Ground-state bootstrap of a loop of three Josephson junctions

Superconducting islands 1 and 2 and the ground, 0, are joined by the junctions 1–0 (area 0.75), 1–2 (flux phase π) and 2–0. A junction of the default area, 1, has capacitance C and Josephson energy 1, in units of e²/2C. A further capacitance 2C joins 1–0. H = 4nᵀc⁻¹n + V, where c is the capacitance matrix in units of C, nⱼ = −i ∂/∂φⱼ counts Cooper pairs, with no cut-off, and
  V = −0.75 cos φ₁ − cos φ₂ + cos(φ₁ − φ₂).
Bound the ground energy E₀ on both sides.

Bounds, including derived ones, are rounded outwards (lower ones down, upper ones up). Gaps and growth factors come from the printed numbers.

Here c = [3.75, −1; −1, 2], so the charging energy is (16n₁² + 16n₁n₂ + 30n₂²)/13. The ground state is invariant under (φ₁, φ₂) → (−φ₁, −φ₂). For an angle θ, write i[H, θ] = 2κm with [θ, m] = i, and V′ = i[m, V]. The stationarity of m sin tθ is the recursion 2κt⟨m cos tθ m⟩ = ⟨V′ sin tθ⟩ − ½κt³⟨cos tθ⟩. For instance, at t = 1:
  θ = φ₁: κ = 16/13, m = n₁ + 0.5n₂, V′ = 0.75 sin φ₁ + 0.5 sin φ₂ − 0.5 sin(φ₁ − φ₂)
    ⟨m cos θ m⟩ = (39 − 64⟨cos φ₁⟩ − 26⟨cos φ₂⟩ − 39⟨cos 2φ₁⟩ − 26⟨cos(φ₁ + φ₂)⟩ + 26⟨cos(φ₁ − φ₂)⟩ + 26⟨cos(2φ₁ − φ₂)⟩)/256
  θ = φ₁ − φ₂: κ = 30/13, m = (4n₁ − 11n₂)/15, V′ = (3 sin φ₁ − 11 sin φ₂ − 15 sin(φ₁ − φ₂))/15
    ⟨m cos θ m⟩ = (−195 + 143⟨cos φ₁⟩ + 39⟨cos φ₂⟩ − 450⟨cos(φ₁ − φ₂)⟩ − 39⟨cos(2φ₁ − φ₂)⟩ − 143⟨cos(φ₁ − 2φ₂)⟩ + 195⟨cos(2φ₁ − 2φ₂)⟩)/1800
  θ = φ₂: κ = 30/13, m = (4n₁ + 15n₂)/15, V′ = (3 sin φ₁ + 15 sin φ₂ + 11 sin(φ₁ − φ₂))/15
    ⟨m cos θ m⟩ = (195 − 143⟨cos φ₁⟩ − 450⟨cos φ₂⟩ − 39⟨cos(φ₁ + φ₂)⟩ + 39⟨cos(φ₁ − φ₂)⟩ − 195⟨cos 2φ₂⟩ + 143⟨cos(φ₁ − 2φ₂)⟩)/1800

For a real periodic F, H is the local energy ε = (H exp F)/exp F plus a positive form in the operators ∂ⱼ − ∂ⱼF. Take
  F = 0.3 cos φ₁ + 0.3 cos φ₂ − 0.3 cos(φ₁ − φ₂)
  ∂₁F = −0.3 sin φ₁ + 0.3 sin(φ₁ − φ₂)
  ∂₂F = −0.3 sin φ₂ − 0.3 sin(φ₁ − φ₂)
  ε = (−342 − 297 cos φ₁ − 328 cos φ₂ + 72 cos 2φ₁ + 72 cos(φ₁ + φ₂) + 328 cos(φ₁ − φ₂) + 135 cos 2φ₂ − 72 cos(2φ₁ − φ₂) − 198 cos(φ₁ − 2φ₂) + 135 cos(2φ₁ − 2φ₂))/1300
A sum of squares proves ε ≥ −0.54, so E₀ ≥ −0.54.

At level L, an operator O combines products of up to L of V's exponentials, and of up to L − 1 with one nⱼ. Every state has ⟨O†O⟩ ≥ 0, and the ground state is stationary and has ⟨O†[H, O]⟩ ≥ 0 too. The least and greatest ⟨H⟩ that they allow bound E₀, by exactly checked semidefinite duals. The gap is from the lower bound to the best trial energy, relative to the energy gained from V, −E₀ ≈ 0.405.

L | operators | lower, from ⟨O†O⟩ alone | lower | upper | gap | seconds
1 | 9 | −0.573 | −0.454 | none | 0.12 | 0.08
2 | 33 | −0.4083 | −0.40488 | 0.300 | 5.9×10⁻⁴ | 0.4
3 | 75 | −0.40484 | −0.404642313 | 0.200 | 1.3×10⁻⁷ | 4

Trial states give E₀ ≤ −0.271 (a product state) and E₀ ≤ −0.404642262 (all |nⱼ| ≤ 15). The bootstrap's upper bound can't pass about −0.035, the ground energy with n shifted by (1/3, 1/3), whose commutators are the same. With constraints left out at level 2:

restriction | lower | distance from the best trial energy grows by
no exponential multiplies an nⱼ | −0.4124 | ×33
⟨O†[H, O]⟩ ≥ 0 only at level 1, stationarity kept | −0.4080 | ×14
no product of two exponentials | −0.4110 | ×27
no new operator uses φ₁ − φ₂ | −0.4131 | ×36
no new operator uses φ₂ | −0.4131 | ×36

The constraints bound other means too. The last two columns are uncertified.

mean of | certified at level 2, with ⟨H⟩ ≤ the trial energy | an optimum of ⟨O†O⟩ ≥ 0 at level 1 | product state
cos φ₁ | [0.252, 0.269] | 0.29 | 0.35
cos(φ₁ − φ₂) | [−0.229, −0.218] | −0.30 | 0.092
cos φ₂ | [0.218, 0.229] | 0.30 | 0.26
n₁² | [0.0853, 0.0902] | 0.085 | 0.065
n₁n₂ | [−0.0399, −0.0368] | −0.044 | 0 within 10⁻⁴
n₂² | [0.0745, 0.0786] | 0.088 | 0.036

O = −sin φ₁ + 0.2 sin φ₂ − 0.2 sin(φ₁ − φ₂) has zero mean, ⟨O[H, O]⟩ ≤ 0.777 and ⟨O²⟩ ≥ 0.658, so E₁ − E₀ ≤ 1.181 (diagonalization gives 1.127). With a flux phase of 0 on junction 1–2 instead, level 2 and a trial state put E₀ in [−0.7919, −0.7903], lower by at least 0.385. With a flux phase of π/2 on junction 1–2 instead, level 2 and a trial state put E₀ in [−0.62559, −0.62479], lower by at least 0.220. Second-order perturbation theory gives −0.662, which is provably too low.